Quantum Max Cut on a graph with 7 vertices and 15 edges

On 7 qubits, hᵢⱼ = (1 − SWAPᵢⱼ)/2 projects on a singlet. Bound the top eigenvalue λ of Σ hᵢⱼ over the 15 edges 1–2, 1–3, 1–5, 1–7, 2–3, 2–4, 2–6, 3–4, 3–6, 4–5, 4–6, 4–7, 5–6, 5–7, 6–7.

Bounds are rounded outwards (lower ones down, upper ones up). Percentages come from the printed bounds, and the share of λ that the matching achieves is rounded down.

Any state's score bounds λ from below. A maximum cut, {1,4,6} | {2,3,5,7}, misses 2–3, 4–6, 5–7, and scores 12/2 as a product state. Singlets on the matching 1–7, 2–6, 3–4 leave 1/4 on the other edges, and score 3 + 12/4 = 6.

From above, a star of d edges has Σh ≤ (d+1)/2, so the positive parts of 2⟨h⟩ − 1 form a fractional matching. Its dual, yᵢ + yⱼ ≥ 1 with y = 1/2 on every vertex, gives λ ≤ (15 + 3.5)/2 = 9.25.

Squares of Hermitian operators are nonnegative, and expand by h² = h and {hᵢⱼ, hᵢₖ} = (hᵢⱼ + hᵢₖ − hⱼₖ)/2. Images are under the 16 symmetries generated by (5 7), (4 6), (2 3) and (2 5)(3 7).
  (7 − 3(h₁₂ + h₁₃ + h₁₅ + h₁₇))² = 49 − 19.5(h₁₂ + h₁₃ + h₁₅ + h₁₇) − 4.5(h₂₃ + h₂₅ + h₂₇ + h₃₅ + h₃₇ + h₅₇), weight 10
  (9 − 4(h₁₂ + h₂₄ + h₂₆) − 6h₂₃)² = 81 − 28(h₁₂ + h₂₄ + h₂₆) − 36h₂₃ − 12(h₁₃ + h₃₄ + h₃₆) − 8(h₁₄ + h₁₆ + h₄₆), weight 2, 4 images
  (7 − 3(h₂₄ + h₃₄ + h₄₅ + h₄₇) − 4h₄₆)² = 49 − 13.5(h₂₄ + h₃₄ + h₄₅ + h₄₇) − 16h₄₆ − 4.5(h₂₃ + h₂₅ + h₂₇ + h₃₅ + h₃₇ + h₅₇) − 6(h₂₆ + h₃₆ + h₅₆ + h₆₇), weight 10, 2 images
The weighted sum is ≥ 0, with constant 10×49 + 4×2×81 + 2×10×49 = 2118. Dropping non-edges, each coefficient of −h should reach 275:
  1–2, 1–3, 1–5, 1–7: 10×19.5 + 2×28 + 2×12 = 275
  2–3, 5–7: 3×10×4.5 + 2×2×36 = 279
  8 edges like 2–4: 2×28 + 2×12 + 10×13.5 + 10×6 = 275
  4–6: 4×2×8 + 2×10×16 = 384
So λ ≤ 2118/275 < 7.7019.

Diagonalization certifies 7.49999 ≤ λ ≤ 7.50001. Measured from the lower end, the stars are 23% off and these squares 2.7%. At level k of a hierarchy, a semidefinite program finds the best sum of squares of degree-k polynomials in Paulis or swaps:
  Pauli level 1 (6 moments): λ ≤ 10.5001, 40% off
  swap level 1 (22 moments): λ ≤ 7.5020, 0.027% off
  Pauli level 2 (22 moments): λ ≤ 7.50045, 0.0061% off
  swap level 2 (36 moments, 0.2 s): λ ≤ 7.50001, <0.001% off

Total spin 7/2 scores 0. For each lower total spin S, the top eigenvalue, and its bound from swap level 1 with ⟨hS²⟩ = S(S+1)⟨h⟩ imposed:
  S = 5/2, irrep [6,1], dimension 7 − 1 = 6: 3.5; bound 3.501
  S = 3/2, irrep [5,2], dimension 21 − 7 = 14: 6; bound 6.001
  S = 1/2, irrep [4,3], dimension 35 − 21 = 14: 7.5; bound 7.501
Only S = 1/2 has a bound reaching λ.

By the printed squares alone, the matching achieves 6/7.7019 ≥ 77.9% of λ.